Casimir inequalities for the spin-(3/2, ½) Heisenberg comb on a J₁–J₂ backbone

Each cell n ∈ ℤ has spins aₙ and bₙ of lengths 3/2 and ½ (ħ = 1), and

H = Σₙ [aₙ·aₙ₊₁ + 2 (aₙ·bₙ + aₙ·aₙ₊₂)].

Bound the ground-state energy per cell, e, in exact rationals by adding angular momenta.

Bounds are rounded outwards (lower ones down, upper ones up), but a fraction's decimal after ≈ is rounded to the nearest. The gap and percentages come from the printed bounds, and the one after “at most” is rounded up.

Averaged over n, let x = ⟨aₙ·aₙ₊₁⟩, y = ⟨aₙ·bₙ⟩ and z = ⟨aₙ·aₙ₊₂⟩, so that e = x + 2y + 2z. A block here is two groups of spins, with one coupling inside each and one between them. The pairs in a group of total length A add up to [A(A + 1) − Σs(s + 1)]/2, and groups of lengths A ≥ B have a scalar product in [−B(A + 1), AB]. A block's lowest level, averaged over its images under the lattice's symmetries, is a linear inequality on the means, and a linear program combines these.

Single bonds give x ≥ −15/4, y ≥ −5/4 and z ≥ −15/4, so e ≥ −15/4 − 5/2 − 15/2 = −55/4 = −13.75.

Blocks of three spins:
- With a₁ + a₃ of length 0, 1, 2 or 3, 2 a₂·(a₁ + a₃) + 5 a₁·a₃ is at least 0 − 75/4 = −75/4, −5 − 55/4 = −75/4, −9 − 15/4 = −51/4 or −12 + 45/4 = −3/4, so 4x + 5z ≥ −75/4 (the last optimum had −135/4).
- a₃·(a₁ + a₅) ≥ −3/2×(3 + 1), so z ≥ −3 (was −15/4).
Then e = (1/4)(4x + 5z) + 2y + (3/4)z ≥ −75/16 − 5/2 − 9/4 = −151/16 = −9.4375. An optimal point is x = −15/16, y = −5/4, z = −3.

Blocks of four spins:
- With a₂ + a₃ of length 0, 1, 2 or 3, (a₁ + a₄)·(a₂ + a₃) + 2 a₂·a₃ is at least 0 − 15/2 = −15/2, −4 − 11/2 = −19/2, −8 − 3/2 = −19/2 or −12 + 9/2 = −15/2, so 2x + z ≥ −19/4 (was −39/8).
- a₃·(a₁ + b₃ + a₅) ≥ −3/2×(7/2 + 1), so y + 2z ≥ −27/4 (was −29/4).
Then e = (1/2)(2x + z) + (5/4)y + (3/4)(y + 2z) ≥ −19/8 − 25/16 − 81/16 = −9. An optimal point is x = −1, y = −5/4, z = −11/4. Such blocks of five or six gain nothing in x, y and z alone.

Bring in the uncoupled p = ⟨aₙ·aₙ₊₃⟩ and q = ⟨aₙ·aₙ₊₄⟩, which must cancel in the end:
- With a₁ + a₂ + a₄ + a₅ of length 0, 1, 2, 3, 4, 5 or 6, 8 a₃·(a₁ + a₂ + a₄ + a₅) + 3 (a₁·a₂ + a₁·a₄ + a₁·a₅ + a₂·a₄ + a₂·a₅ + a₄·a₅) is at least −45/2, −79/2, −99/2, −105/2, −105/2, −99/2 or −87/2, so 22x + 19z + 6p + 3q ≥ −105/2.
- With a₁ + a₂ of length 0, 1, 2 or 3, −2 a₅·(a₁ + a₂) + a₁·a₂ is at least 0 − 15/4 = −15/4, −3 − 11/4 = −23/4, −6 − 3/4 = −27/4 or −9 + 9/4 = −27/4, so x − 2p − 2q ≥ −27/4.
- With a₁ + a₅ of length 0, 1, 2 or 3, 2 a₃·(a₁ + a₅) + a₁·a₅ is at least 0 − 15/4 = −15/4, −5 − 11/4 = −31/4, −9 − 3/4 = −39/4 or −12 + 9/4 = −39/4, so 4z + q ≥ −39/4.
Then e = (1/25)(22x + 19z + 6p + 3q) + (3/25)(x − 2p − 2q) + (81/50)y + (19/50)(y + 2z) + (3/25)(4z + q) ≥ −21/10 − 81/100 − 81/40 − 513/200 − 117/100 = −867/100 = −8.67. An optimal point is x = −67/100, y = −5/4, z = −11/4, p = 179/100, q = 5/4.

Bring in the uncoupled r = ⟨aₙ·bₙ₊₁ + bₙ·aₙ₊₁⟩/2 and t = ⟨aₙ·bₙ₊₂ + bₙ·aₙ₊₂⟩/2, which must cancel in the end:
- With a₁ + a₂ + b₃ + a₄ + a₅ of length ½, 3/2, 5/2, 7/2, 9/2, 11/2 or 13/2, 3 a₃·(a₁ + a₂ + b₃ + a₄ + a₅) + a₁·a₂ + a₁·b₃ + a₁·a₄ + a₁·a₅ + a₂·b₃ + a₂·a₄ + a₂·a₅ + b₃·a₄ + b₃·a₅ + a₄·a₅ is at least −45/4, −69/4, −77/4, −81/4, −81/4, −77/4 or −69/4, so 8x + 3y + 7z + 2p + q + 2r + 2t ≥ −81/4.
- With a₁ + a₂ + a₄ + a₅ of length 0, 1, 2, 3, 4, 5 or 6, −8 b₃·(a₁ + a₂ + a₄ + a₅) + a₁·a₂ + a₁·a₄ + a₁·a₅ + a₂·a₄ + a₂·a₅ + a₄·a₅ is at least −15/2, −21/2, −25/2, −27/2, −27/2, −25/2 or −21/2, so 2x + z + 2p + q − 16r − 16t ≥ −27/2.
- With a₁ + a₂ + b₃ of length ½, 3/2, 5/2 or 7/2, −7 a₅·(a₁ + a₂ + b₃) + 3 (a₁·a₂ + a₁·b₃ + a₂·b₃) is at least −21/4 − 45/4 = −33/2, −63/4 − 27/4 = −45/2, −105/4 + 3/4 = −51/2 or −147/4 + 45/4 = −51/2, so 3x − 7p − 7q + 3r − 4t ≥ −51/2.
- With a₁ + b₃ + a₅ of length ½, 3/2, 5/2 or 7/2, 7 a₃·(a₁ + b₃ + a₅) + 3 (a₁·b₃ + a₁·a₅ + b₃·a₅) is at least −35/4 − 45/4 = −20, −105/4 − 27/4 = −33, −147/4 + 3/4 = −36 or −189/4 + 45/4 = −36, so 7y + 14z + 3q + 6t ≥ −36.
Then e = (53/498)(8x + 3y + 7z + 2p + q + 2r + 2t) + (5/249)(2x + z + 2p + q − 16r − 16t) + (3/83)(3x − 7p − 7q + 3r − 4t) + (353/332)y + (107/332)(y + 2z) + (7/166)(7y + 14z + 3q + 6t) ≥ −1431/664 − 45/166 − 153/166 − 1765/1328 − 2889/1328 − 126/83 = −2779/332 ≈ −8.3705. An optimal point is x = −123/332, y = −5/4, z = −11/4, p = 285/332, q = 9/4, r = 41/332, t = 3/4.

All two-group blocks of up to six among nine consecutive spins (ordered a₁, b₁, a₂, …), with 13 unknowns, give e ≥ −8.3087 from 13 inequalities, a separate certificate that is not printed. The uncoupled p, q, r and t were picked with hindsight, by trying subsets of the means in this program's certificate.

From above, take products of blocks in which two groups at full length are coupled to their least total spin. The projection theorem gives the moments, and a bond between blocks has their product. Periods of 1, 2, 3 and 4 cells were searched.
- Single spins, repeated every four cells: point a₁, b₂, b₃, a₄ up and b₁, a₂, a₃, b₄ down. Then x = (−2×9/4 + 2×9/4)/4 = 0, y = −3/4 and z = −9/4, so e ≤ −6.
- Pairs: nothing lower was found.
- Up to five spins: nothing lower was found.

Numerically, locally translation-invariant density matrices on 8 spins certify e ≥ −9.005 (1 s for the best cluster tried), and a matrix-product state of bond dimension 32 certifies e ≤ −7.466 (2 s). The gap between the rational bounds −8.3087 (from all two-group blocks) and −6 is 2.31, about 31% of |e| ≈ 7.466. By the numerical bounds, the rational lower bound's own error is at most 37% of that gap.

The matrix-product state has x = −0.174, y = −1.089, z = −2.557, p = 0.311, q = 1.678, r = 0.050 and t = 0.666 (uncertified). Its excess over −2779/332, which includes its own error, is the sum of each inequality's slack times its multiplier:

inequality | slack | multiplier | product
8x + 3y + 7z + 2p + q + 2r + 2t ≥ −81/4 | 1.424 | 53/498 | 0.152
2x + z + 2p + q − 16r − 16t ≥ −27/2 | 1.439 | 5/249 | 0.029
3x − 7p − 7q + 3r − 4t ≥ −51/2 | 8.541 | 3/83 | 0.309
y ≥ −5/4 | 0.161 | 353/332 | 0.171
y + 2z ≥ −27/4 | 0.547 | 107/332 | 0.176
7y + 14z + 3q + 6t ≥ −36 | 1.609 | 7/166 | 0.068

These products, from the rounded means, add up to 0.905.

With coupling J on the y and z bonds, e = x + Jy + Jz. Keep to coupled pairs. Other blocks then matter too:
- a₂·(a₁ + a₃) ≥ −3/2×(3 + 1), so x ≥ −3.
- With a₁ + a₃ of length 0, 1, 2 or 3, 2 a₂·(a₁ + a₃) + a₁·a₃ is at least 0 − 15/4 = −15/4, −5 − 11/4 = −31/4, −9 − 3/4 = −39/4 or −12 + 9/4 = −39/4, so 4x + z ≥ −39/4.
- a₂·(a₁ + b₂ + a₃) ≥ −3/2×(7/2 + 1), so 2x + y ≥ −27/4.

J | optimal x, y, z | e ≥
0 to 1/6 | −3, −3/4, 9/4 | −3 + (3/2)J
1/6 to 1/4 | −11/4, −5/4, 5/4 | −11/4
1/4 to 1/2 | −5/2, −5/4, 1/4 | −5/2 − J
1/2 to 4 | −1, −5/4, −11/4 | −1 − 4J